Rydberg blockade on a 16-site fragment of the body-centred cubic lattice, at detuning Δ = 0.5

Among 16 atoms, the blockaded pairs are 1–3, 1–4, 1–5, 1–6, 2–5, 2–6, 2–7, 2–8, 3–9, 3–10, 4–10, 4–11, 5–9, 5–10, 5–12, 5–13, 6–10, 6–11, 6–13, 6–14, 7–12, 7–13, 8–13, 8–14, 9–15, 10–15, 10–16, 11–16, 12–15, 13–15, 13–16, 14–16. No such pair may be doubly excited. In units of half the Rabi frequency, H = −Σ σˣᵢ − Δk on the allowed configurations, where k counts excited atoms and Δ = 0.5. Bound the lowest energy E₀.

Bounds, including those on Hψ/ψ, ⟨k⟩ and the cliques' levels, are rounded outwards (lower ones down, upper ones up). Widths come from the printed bounds.

Keeping the blockade only inside the cliques {1,6}, {2,8}, {3,10}, {4,11}, {5,9}, {7,13}, {12,15}, {14,16} enlarges the space, which can only lower the energy. Each clique is then a superatom whose drive grows as √size, with lowest level −(0.5 + √(0.25 + 4×2))/2 > −1.687, so E₀ ≥ −8×1.687 = −13.496.

Off-diagonal elements are ≤ 0, so E₀ ≥ min Hψ/ψ for any ψ > 0 (Barta). The N(k) configurations with k excitations leave at most F(k) atoms free to be excited. Take ψ = 0.84ᵏ. Then Hψ/ψ (last column) is lowest for an excited set that leaves the most free:
k | N | such a set | its free atoms | F | −k/0.84 − 0.5k − 0.84F ≥
0 | 1 | {} | {1…16} | 16 | −13.44
1 | 16 | {3} | {2,4…8,11…16} | 12 | −11.78
2 | 88 | {3,4} | {2,5,6,7,8,12…16} | 10 | −11.79
3 | 220 | {1,9,10} | {2,7,8,11,12,13,14} | 7 | −10.96
4 | 275 | {1,9,10,11} | {2,7,8,12,13,14} | 6 | −11.81
5 | 180 | {1,9,10,11,12} | {2,8,13,14} | 4 | −11.82
6 | 68 | {1,2,9,10,11,12} | {13,14} | 2 | −11.83
7 | 16 | {1,2,9…13} | {14} | 1 | −12.68
8 | 2 | {1,2,9…14} | {} | 0 | −13.53
So this ψ gives E₀ ≥ −13.53. From above, ψ = 1ᵏ weights the rows by N×1ᵏ ≈ 1, 16, 88, 220, 275, 180, 68, 16, 2. The unrounded weights give ⟨k⟩ ≥ 3.912, so E₀ ≤ −(0.5 + 2/1)⟨k⟩ ≤ −9.78.

Now let ψ be any function of k. Barta gives E₀ ≥ −11.67 if every ratio r(k) = ψ(k+1)/ψ(k) has F(k)r(k) ≤ 11.67 − 0.5k − k/r(k−1). Rounding each down:
  r(0) = 11.67/16 → 0.7293
  r(1) = (11.67 − 0.5 − 1/0.7293)/12 → 0.8165
  r(2) = (11.67 − 1 − 2/0.8165)/10 → 0.822
  r(3) = (11.67 − 1.5 − 3/0.822)/7 → 0.9314
  r(4) = (11.67 − 2 − 4/0.9314)/6 → 0.8958
  r(5) = (11.67 − 2.5 − 5/0.8958)/4 → 0.897
  r(6) = (11.67 − 3 − 6/0.897)/2 → 0.9905
  r(7) = (11.67 − 3.5 − 7/0.9905)/1 → 1.1028
and finally 11.67 − 4 − 8/1.1028 ≈ 0.42 ≥ 0. This is a tridiagonal eigenproblem with squared off-diagonals (k+1)F(k) = 16, 24, 30, 28, 30, 24, 14, 8. Rayleigh's upper bound replaces F(k) by its mean (k+1)N(k+1)/N(k), giving 16, 2²×88/16 ≈ 22.0, 3²×220/88 ≈ 22.5, 4²×275/220 ≈ 20.0, 5²×180/275 ≈ 16.4, 6²×68/180 ≈ 13.6, 7²×16/68 ≈ 11.5, 8²×2/16 ≈ 8.00.

Barta's and Rayleigh's bounds, each optimized separately, with parameters counted after symmetry and widths relative to the 6.3771 that driving provably gains below −4:
  ψ(k), from the two tridiagonal eigenvalues (8 parameters): [−11.6673, −9.9079], 28%
  a factor per excited atom (3 parameters): [−13.4892, −9.8489], 57%
  × a function of k (10 parameters): [−11.6673, −9.9432], 27%
  × a factor per free atom (13 parameters): [−10.7295, −10.3082], 6.6%
  × second-neighbour pair factors (22 parameters): [−10.6303, −10.3276], 4.7%
  eigenvector (all 866 configurations): [−10.3772, −10.3771]

Elsewhere ψ(k) gives [−3.37, −3.23] at Δ = −4, [−9.73, −8.25] at Δ = 0, [−19.70, −18.96] at Δ = 2 and [−160.40, −160.39] at Δ = 20. For large Δ the ends approach −8Δ − 8/Δ and −8Δ − 8.00/Δ.